Casimir bounds for a Heisenberg magnet on an infinite zigzag ladder

Site i has spin sᵢ and spin vector Sᵢ (ħ = 1). H is the sum of h over all shifts of the site numbers by multiples of 2. Enclose the ground-state energy per cell, e₀, for
  (a) h = 2S₁·S₂ − S₁·S₃ + 2S₂·S₃ + 2S₂·S₄, with all spins 1/2
  (b) h = 2S₁·S₂ + S₁·S₃ + 2S₂·S₃ + S₂·S₄, with all spins 1/2
  (c) h = 3S₁·S₂ + S₁·S₃ + S₂·S₃ + S₂·S₄, with spin 3/2 on site 1; 2 on site 2
  (d) h = 3S₁·S₂ + 3S₁·S₃ + S₂·S₃ + 2S₂·S₄, with all spins 1/2

(a) Giving each term its own lowest eigenvalue, e₀ ≥ −19/4. Larger blocks can do better, and the addition of angular momenta solves some of them. Translates of a term count as the same term.

If the spins of two groups of sites add up to p ≥ q, the scalar product of their spin vectors is at least −q(p + 1). Allowing stars (a site with some of its neighbours), write h as the sum of the left sides in
  −S₁·S₃ ≥ −1/4
  S₃·(S₂ + S₄) ≥ −(1/2)·2 = −1
  S₄·(S₂ + S₃ + S₅ + S₆) ≥ −(1/2)·3 = −3/2
The shared terms add up: 1 + 1 = 2 for S₂·S₃, S₁·S₂; 1·2 = 2 for S₂·S₄. So e₀ ≥ −11/4 = −2.75.

Over all pairs of a group with total spin S, Σ Sᵢ·Sⱼ = [S(S+1) − Σ sᵢ(sᵢ+1)]/2. Allowing fully connected groups, write h as the sum of the left sides in
  −S₁·S₃ ≥ −1/4
  2[S₂·S₃ + S₂·S₄ + S₃·S₄] ≥ 2(3/4 − 3·(3/4))/2 = −3/2
So e₀ ≥ −7/4 = −1.75. Allowing bipartite blocks (two groups with every bond between them) gains nothing.

For an upper bound, take the state, repeated every two sites, with
  the singlet S₁·S₂ = −3/4
A bond between separate factors of the state gives ⟨Sᵢᶻ⟩⟨Sⱼᶻ⟩. This gives ⟨h⟩ = 2·(−3/4) = −3/2 = −1.5.

Hence −1.75 ≤ e₀ ≤ −1.5, a gap of 17% of the trial energy's depth below the spectrum's mean (at 0). A ring of 12 sites gives −1.619 (uncertified).

(b) Term by term, e₀ ≥ −9/2.

Allowing stars, write h as the sum of the left sides in
  S₃·(S₂ + S₄) ≥ −1
  (1/2)S₃·(S₁ + S₂ + S₄ + S₅) ≥ −(1/2)·(1/2)·3 = −3/4
  (1/2)S₄·(S₂ + S₃ + S₅ + S₆) ≥ −3/4
Here 1 + 1/2 + 1/2 = 2 for S₂·S₃, S₁·S₂; (1/2)·2 = 1 for S₁·S₃, S₂·S₄. So e₀ ≥ −5/2 = −2.5.

Allowing fully connected groups, write h as the sum of the left sides in
  S₁·S₂ + S₁·S₃ + S₂·S₃ ≥ (3/4 − 3·(3/4))/2 = −3/4
  S₂·S₃ + S₂·S₄ + S₃·S₄ ≥ −3/4
Here 1 + 1 = 2 for S₁·S₂, S₂·S₃. So e₀ ≥ −3/2 = −1.5.

For an upper bound, take the state, repeated every two sites, with
  the singlet S₁·S₂ = −3/4
This gives ⟨h⟩ = 2·(−3/4) = −3/2 = −1.5. The bounds meet, so e₀ = −3/2 = −1.5.

(c) Term by term, e₀ ≥ −111/4.

Allowing stars, write h as the sum of the left sides in
  2S₁·S₂ ≥ −2·(3/2)·3 = −9
  (1/2)S₃·(S₁ + S₂ + S₄ + S₅) ≥ −(1/2)·(3/2)·8 = −6
  (1/2)S₄·(S₂ + S₃ + S₅ + S₆) ≥ −(1/2)·2·8 = −8
Here 2 + 1/2 + 1/2 = 3 for S₁·S₂; (1/2)·2 = 1 for S₁·S₃, S₂·S₄; 1/2 + 1/2 = 1 for S₂·S₃. So e₀ ≥ −23.

Allowing fully connected groups, write h as the sum of the left sides in
  (3/2)S₁·S₂ ≥ −(3/2)·(3/2)·3 = −27/4
  (1/2)S₃·(S₁ + S₄ + S₅) ≥ −(1/2)·(3/2)·6 = −9/2
  S₂·S₃ + S₂·S₄ + S₃·S₄ ≥ (3/4 − 2·6 − 15/4)/2 = −15/2
Here 3/2 + 1/2 + 1 = 3 for S₁·S₂; (1/2)·2 = 1 for S₁·S₃. So e₀ ≥ −75/4 = −18.75. Allowing bipartite blocks gains nothing.

For an upper bound, take the state, repeated every four sites, with
  S₂ and S₁ coupled to spin 1/2 up, with scalar product −9/2 and ⟨S₁ᶻ⟩ = −1/2, ⟨S₂ᶻ⟩ = 1
  S₃ and S₄ coupled to spin 1/2 down, with scalar product −9/2 and ⟨S₃ᶻ⟩ = 1/2, ⟨S₄ᶻ⟩ = −1
The moments follow from a rule: if spins p and q are coupled to total spin S with Sᶻ = S, the first has the mean z component [S(S+1) + p(p+1) − q(q+1)]/(2S + 2). Two cells give e₀ ≤ [3·(−9/2) + (−1/2)·(1/2) + 1/2 − 1 + 3·(−9/2) + (1/2)·(−1/2) + (−1)·(−1/2) − 1]/2 = −57/4 = −14.25.

Hence −18.75 ≤ e₀ ≤ −14.25, a gap of 32% of the trial energy's depth below the spectrum's mean (at 0). A ring of 6 sites gives −14.955.

(d) Term by term, e₀ ≥ −27/4.

Allowing stars, write h as the sum of the left sides in
  (1/2)S₁·S₂ ≥ −(1/2)·(1/2)·(3/2) = −3/8
  (1/2)S₃·(S₁ + S₄ + S₅) ≥ −(1/2)·(1/2)·(5/2) = −5/8
  S₃·(S₁ + S₂ + S₄ + S₅) ≥ −(1/2)·3 = −3/2
  S₄·(S₂ + S₃ + S₆) ≥ −(1/2)·(5/2) = −5/4
Here 1/2 + 1/2 + 1 + 1 = 3 for S₁·S₂; (1/2)·2 + 1·2 = 3 for S₁·S₃; 1·2 = 2 for S₂·S₄. So e₀ ≥ −15/4 = −3.75.

Allowing fully connected groups, write h as the sum of the left sides in
  S₃·(S₁ + S₄ + S₅) ≥ −5/4
  S₄·(S₂ + S₃ + S₆) ≥ −5/4
  S₁·S₂ + S₁·S₃ + S₂·S₃ ≥ (3/4 − 3·(3/4))/2 = −3/4
Here 1·2 + 1 = 3 for S₁·S₃; 1 + 1 + 1 = 3 for S₁·S₂; 1·2 = 2 for S₂·S₄. So e₀ ≥ −13/4 = −3.25. Allowing bipartite blocks gains nothing.

For an upper bound, take the state, repeated every four sites, with
  S₃ + S₆ (spin 1) and S₄ + S₅ (spin 1) coupled to spin 0, with scalar product −2
In a group of sites at its largest spin p, Sᵢ acts as sᵢ/p times the group's spin, and an inner bond gives sᵢsⱼ. Two cells give e₀ ≤ [3·(−1/2) + 3·(−1/2) + 3·(−1/2) + 1/4 + 2·(−1/2)]/2 = −21/8 = −2.625.

Hence −3.25 ≤ e₀ ≤ −2.625, a gap of 24% of the trial energy's depth below the spectrum's mean (at 0). A ring of 12 sites gives −2.944.